Anticommutation bounds for Ising bonds with mixed axes in a field on a triangular cupola

With Pauli matrices X, Y, Z on 9 sites, H is the sum of
XᵢXⱼ on i–j = 1–2, 1–6, 3–8, 4–8, 5–6
2ZᵢZⱼ on i–j = 2–3, 2–7, 3–4, 4–5, 5–9, 7–8, 8–9
3YᵢYⱼ on i–j = 1–7, 6–9, 7–9
−2Zᵢ on every site
Bound its lowest eigenvalue E₀.

Bounds, including those on the stars' eigenvalues, are rounded outwards (lower ones down, upper ones up). Percentages come from the printed bounds.

The 24 terms alone give E₀ ≥ −5×1 − 16×2 − 3×3 = −46. If strings P anticommute in pairs, (Σ cP)² = Σ c². Split H into such groups, and add up their minima:
  X₁X₂ − 2Z₂ ≥ −√5
  X₁X₆ + 3Y₁Y₇ − 2Z₁ ≥ −√14
  X₃X₈ − 2Z₃ ≥ −√5
  X₄X₈ − 2Z₄ ≥ −√5
  X₅X₆ + 2Z₅Z₉ + 3Y₆Y₉ ≥ −√14
  2Z₂Z₇ + 3Y₇Y₉ ≥ −√13
  the 10 terms left, one by one, ≥ −20
So E₀ ≥ −3×√5 − 2×√14 − 10×2 − √13 ≥ −37.798.

Halving some terms between two groups does better:
  0.5X₁X₂ + 2Z₂Z₇ + 1.5Y₁Y₇ ≥ −√6.5
  0.5X₁X₂ − 2Z₂ ≥ −√4.25
  0.5X₁X₆ + 1.5Y₁Y₇ − 2Z₁ ≥ −√6.5
  0.5X₁X₆ + 1.5Y₆Y₉ − 2Z₆ ≥ −√6.5
  0.5X₃X₈ + 2Z₂Z₃ ≥ −√4.25
  0.5X₃X₈ + 2Z₃Z₄ ≥ −√4.25
  0.5X₄X₈ + 2Z₈Z₉ ≥ −√4.25
  0.5X₄X₈ − 2Z₈ ≥ −√4.25
  0.5X₅X₆ + 2Z₄Z₅ ≥ −√4.25
  0.5X₅X₆ + 2Z₅Z₉ + 1.5Y₆Y₉ ≥ −√6.5
  1.5Y₇Y₉ − 2Z₇ ≥ −2.5
  1.5Y₇Y₉ − 2Z₉ ≥ −2.5
  the 4 terms left, one by one, ≥ −8
So E₀ ≥ −4×√6.5 − 6×√4.25 − 4×2 − 2×2.5 ≥ −35.568.

Or split H into stars, each with the field on a site and half of each of its bonds. Their lowest eigenvalues are at least −2.693 for {1,6}, −4.032 for {2,3,4,5}, −5.001 for {7,9} and −4.124 for {8}, so E₀ ≥ −35.64.

From above, take a stabilizer state with Z₃ = Z₅ = Z₈ = +1 and Z₂Z₃ = Z₃Z₄ = Y₁Y₇ = Y₆Y₉ = Y₇Y₉ = −1. Then Z₄Z₅ = Z₃Z₄·Z₃·Z₅ = −1, Z₂ = Z₂Z₃·Z₃ = −1 (frustrated) and Z₄ = Z₃Z₄·Z₃ = −1 (frustrated). The other 13 terms average 0, as each anticommutes with one of these (X₁X₂ with Z₂Z₃, X₁X₆ with Y₁Y₇, X₃X₈ with Z₃, X₄X₈ with Z₈, X₅X₆ with Z₅, Z₂Z₇ with Y₁Y₇, Z₅Z₉ with Y₆Y₉, Z₇Z₈ with Y₁Y₇, …). So E₀ ≤ −3×3 − 6×2 + 2×2 = −17.

Diagonalization certifies −19.94225 ≤ E₀ ≤ −19.94224. Relative to that upper bound, the groups are 78% off, the stars 79% and the stabilizer state 15%. A moment bound minimizes ⟨H⟩ requiring only ⟨O†O⟩ ≥ 0, for O in the span of 1 and:
  the 27 single Paulis (47 moments after symmetry): E₀ ≥ −28.183, 41% off
  the 24 terms, knowing only which anticommute (Lovász): E₀ ≥ −34.847, 75% off
  the terms, with their true products (122 moments): E₀ ≥ −22.168, 11% off
  + all strings on a site or bond (633 moments, 0.3 s): E₀ ≥ −20.255, 1.6% off
  + products of touching terms (898 moments, 0.7 s): E₀ ≥ −19.986, 0.22% off
  + products of any two terms (2340 moments, 17 s): E₀ ≥ −19.94225, <0.001% off

Uncertified means of each type of term:
term | Lovász | last relaxation | a ground state
XX | −0.192 | −0.239 | −0.239
ZZ | −0.914 | −0.408 | −0.408
YY | −0.486 | −0.716 | −0.716
Z | 0.928 | 0.366 | 0.367